A waveguide of width 2 with two bulges

x | 0 | 2 | 3 | 6 | 12 | 15 | 21 | 23 | 29 | 30
ceiling | 2 | 5 | 3 | 2 | 3 | 1 | 3 | 1 | 2 | 0
floor | 0 | 1 | 2 | 0 | 1 | 0 | 1 | 0 | −1 | −2

Two hard walls run straight between these heights, and level beyond them. Bound the eigenvalues λₙ of −∇² below the continuum.

Bounds are rounded outwards (lower ones down, upper ones up), and all levels with the potential V are rounded down. Gaps and percentages come from the printed numbers, and those over 300% keep two significant digits.

The continuum's edge is π²/4 = 2.467401. A cross-section of width w costs at least V = π²/w², so the lowest level of −f″ + Vf is a lower bound. Trial states f(x) times the local transverse ground state instead see W = V + (π²(a² + ab + b²)/3 + (a − b)²/4)/w², where a and b are the floor's and ceiling's slopes. So every level of −f″ + Wf is an upper bound (Born–Huang).

x | w | a, b | Ww²
0 to 2 | 2 to 4 | 1/2, 3/2 | 25π²/12 + 1/4 = 20.81
2 to 3 | 4 to 1 | 1, −2 | 2π² + 9/4 = 21.99
3 to 6 | 1 to 2 | −2/3, −1/3 | 34π²/27 + 1/36 = 12.46
6 to 12 | 2 | 1/6, 1/6 | 37π²/36 = 10.14
12 to 15 | 2 to 1 | −1/3, −2/3 | 34π²/27 + 1/36 = 12.46
15 to 21 | 1 to 2 | 1/6, 1/3 | 115π²/108 + 1/144 = 10.52
21 to 23 | 2 to 1 | −1/2, −1 | 19π²/12 + 1/16 = 15.69
23 to 29 | 1 to 3 | −1/6, 1/6 | 109π²/108 + 1/36 = 9.989
29 to 30 | 3 to 2 | −1, −2 | 10π²/3 + 1/4 = 33.15

At the energy edge − κ², the solution that decays on the left starts with f′/f = κ. By Sturm, a level lies lower exactly if f has a node or ends with f′/f < −κ. In unit steps, integrate with each step's least V at κ = 1.1, and with its largest W at κ = 0.093. The integration carries unrounded values.

to x | w there | least V | f′/f | largest W | f′/f
1 | 3 | 1.097 | 0.430 | 5.203 | 1.552
2 | 4 | 0.617 | −0.254 | 2.312 | 0.531
3 | 1 | 0.617 | −1.603 | 21.989 | 4.4
4 | 4/3 | 5.552 | 1.615 | 12.456 | 3.164
5 | 5/3 | 3.553 | 1.520 | 7.007 | 2.144
6 | 2 | 2.467 | 1.140 | 4.484 | 1.457
7 | 2 | 2.467 | 1.104 | 2.536 | 0.633
8 | 2 | 2.467 | 1.100 | 2.536 | 0.438
9 | 2 | 2.467 | 1.100 | 2.536 | 0.360
10 | 2 | 2.467 | 1.100 | 2.536 | 0.322
11 | 2 | 2.467 | 1.100 | 2.536 | 0.302
12 | 2 | 2.467 | 1.100 | 2.536 | 0.292
13 | 5/3 | 2.467 | 1.100 | 4.484 | 1.318
14 | 4/3 | 3.553 | 1.492 | 7.007 | 2.118
15 | 1 | 5.552 | 2.062 | 12.456 | 3.160
16 | 7/6 | 7.251 | 2.445 | 10.516 | 2.840
17 | 4/3 | 5.552 | 2.078 | 7.726 | 2.300
18 | 3/2 | 4.386 | 1.777 | 5.915 | 1.869
19 | 5/3 | 3.553 | 1.527 | 4.674 | 1.506
20 | 11/6 | 2.936 | 1.312 | 3.786 | 1.183
21 | 2 | 2.467 | 1.122 | 3.129 | 0.879
22 | 3/2 | 2.467 | 1.102 | 6.973 | 2.100
23 | 1 | 4.386 | 1.745 | 15.689 | 3.636
24 | 4/3 | 5.552 | 2.067 | 9.989 | 2.747
25 | 5/3 | 3.553 | 1.538 | 5.619 | 1.800
26 | 2 | 2.467 | 1.141 | 3.596 | 1.133
27 | 7/3 | 1.813 | 0.819 | 2.497 | 0.553
28 | 8/3 | 1.388 | 0.529 | 1.835 | −0.143
29 | 3 | 1.097 | 0.230 | 1.405 | −2.392
30 | 2 | 1.097 | 0.048 | 8.287 | −0.667

The first ends above −1.1 with no node, so no level is below 1.257. The second ends below −0.093, so λ₁ ≤ 2.459. These and finer steps give these levels, where with V only the first is a bound:

step | levels with V | with W
1 | 1.293, 1.552, 2.4069 | 2.45770
1/4 | 1.563, 1.701 | 2.182
1/32 | 1.675, 1.756 | 2.118

Cutting off a lead 1.5 widths down with a Robin wall of coefficient κ leaves a tail that costs at least its threshold minus κ². So λₙ is at least the smaller of that and the cut region's n-th level, which finite elements bound by Lehmann–Goerisch. The same functions, with tails that decay at the rate κ, give upper bounds. Binding is the edge minus the upper bound.

n | κ | lower | upper | binding/edge | gap/binding
1 | 0.6375 | 2.06081 | 2.06082 | 16.5% | 0.0025%
2 | 0.2536 | 2.40298 | 2.40304 | 2.61% | 0.093%

Neumann cuts at x = 0 and 30 leave level 3 at or above 2.679, so exactly two levels lie below the edge. Of the binding energies of the first two, in steps of 1/32, V gives 195% and 1100%, and W gives 86% and nothing.